Casimir inequalities for the spin-(½, 1, 1) Heisenberg bond-alternating diamond chain

Each cell n ∈ ℤ has spins aₙ, bₙ and cₙ of lengths ½, 1 and 1 (ħ = 1), and

H = Σₙ [2 (aₙ·bₙ + aₙ·cₙ) + bₙ·aₙ₊₁ + cₙ·aₙ₊₁ + 3 bₙ·cₙ].

Bound the ground-state energy per cell, e, in exact rationals by adding angular momenta.

Averaged over n, let x = ⟨aₙ·bₙ + aₙ·cₙ⟩/2, y = ⟨bₙ·aₙ₊₁ + cₙ·aₙ₊₁⟩/2 and z = ⟨bₙ·cₙ⟩, so that e = 4x + 2y + 3z. A block here is two groups of spins, with one coupling inside each and one between them. The pairs in a group of total length A add up to [A(A + 1) − Σs(s + 1)]/2, and groups of lengths A ≥ B have a scalar product in [−B(A + 1), AB]. A block's lowest level, averaged over its images under the lattice's symmetries, is a linear inequality on the means, and a linear program combines these.

Single bonds give x ≥ −1, y ≥ −1 and z ≥ −2, so e ≥ −4 − 2 − 6 = −12.

Blocks of three spins:
- (a₁ + b₁ + c₁)² ≥ 3/4 (spin ½ or more) puts its three pairs' sum at or above (3/4 − 3/4 − 2×2)/2, so 2x + z ≥ −2 (the last optimum had −4).
- (b₁ + c₁ + a₂)² ≥ 3/4 (spin ½ or more) puts its three pairs' sum at or above (3/4 − 2×2 − 3/4)/2, so 2y + z ≥ −2 (was −4).
Then e = 2(2x + z) + (2y + z) ≥ −4 − 2 = −6. An optimal point is x = −1/2, y = −1/2, z = −1.

From above, take products of blocks in which two groups at full length are coupled to their least total spin. The projection theorem gives the moments, and a bond between blocks has their product. Periods of 1, 2 and 3 cells were searched.
- Single spins, repeated every cell: point a₁, c₁ up and b₁ down. Then x = (−1/2 + 1/2)/2 = 0, y = (1/2 − 1/2)/2 = 0 and z = −1, so e ≤ −3.
- Pairs, repeated every cell: couple b₁ with c₁ to a singlet, so that ⟨b₁·c₁⟩ = −2; point a₁ up. Then x = 0, y = 0 and z = −2, so e ≤ −6.

The bounds meet: e = −6 exactly, and the last trial state is a ground state. Every ground state has 2x + z = −2 and 2y + z = −2.

With coupling J on the z bonds, e = 4x + 2y + Jz. Other blocks then matter too:
- With b₁ + c₁ of length 0, 1 or 2, 4 a₁·(b₁ + c₁) + b₁·c₁ is at least 0 − 2 = −2, −4 − 1 = −5 or −6 + 1 = −5, so 8x + z ≥ −5.
- a₂·(b₁ + c₁ + b₂ + c₂) ≥ −½×(4 + 1), so x + y ≥ −5/4.
- a₂·(c₁ + b₂ + c₂) ≥ −½×(3 + 1), so 2x + y ≥ −2.
- With b₁ + c₁ of length 0, 1 or 2, 4 a₂·(b₁ + c₁) + b₁·c₁ is at least 0 − 2 = −2, −4 − 1 = −5 or −6 + 1 = −5, so 8y + z ≥ −5.

J | optimal x, y, z | e ≥
0 to 1/4 | −3/4, −1/2, 1 | −4 + J
1/4 to 3/4 | −5/8, −5/8, 0 | −15/4
3/4 to 3 | −1/2, −1/2, −1 | −3 − J
3 to 8 | 0, 0, −2 | −2J

The trial state that gave −6 now has energy −2J, so it is a ground state for 3 ≤ J ≤ 8.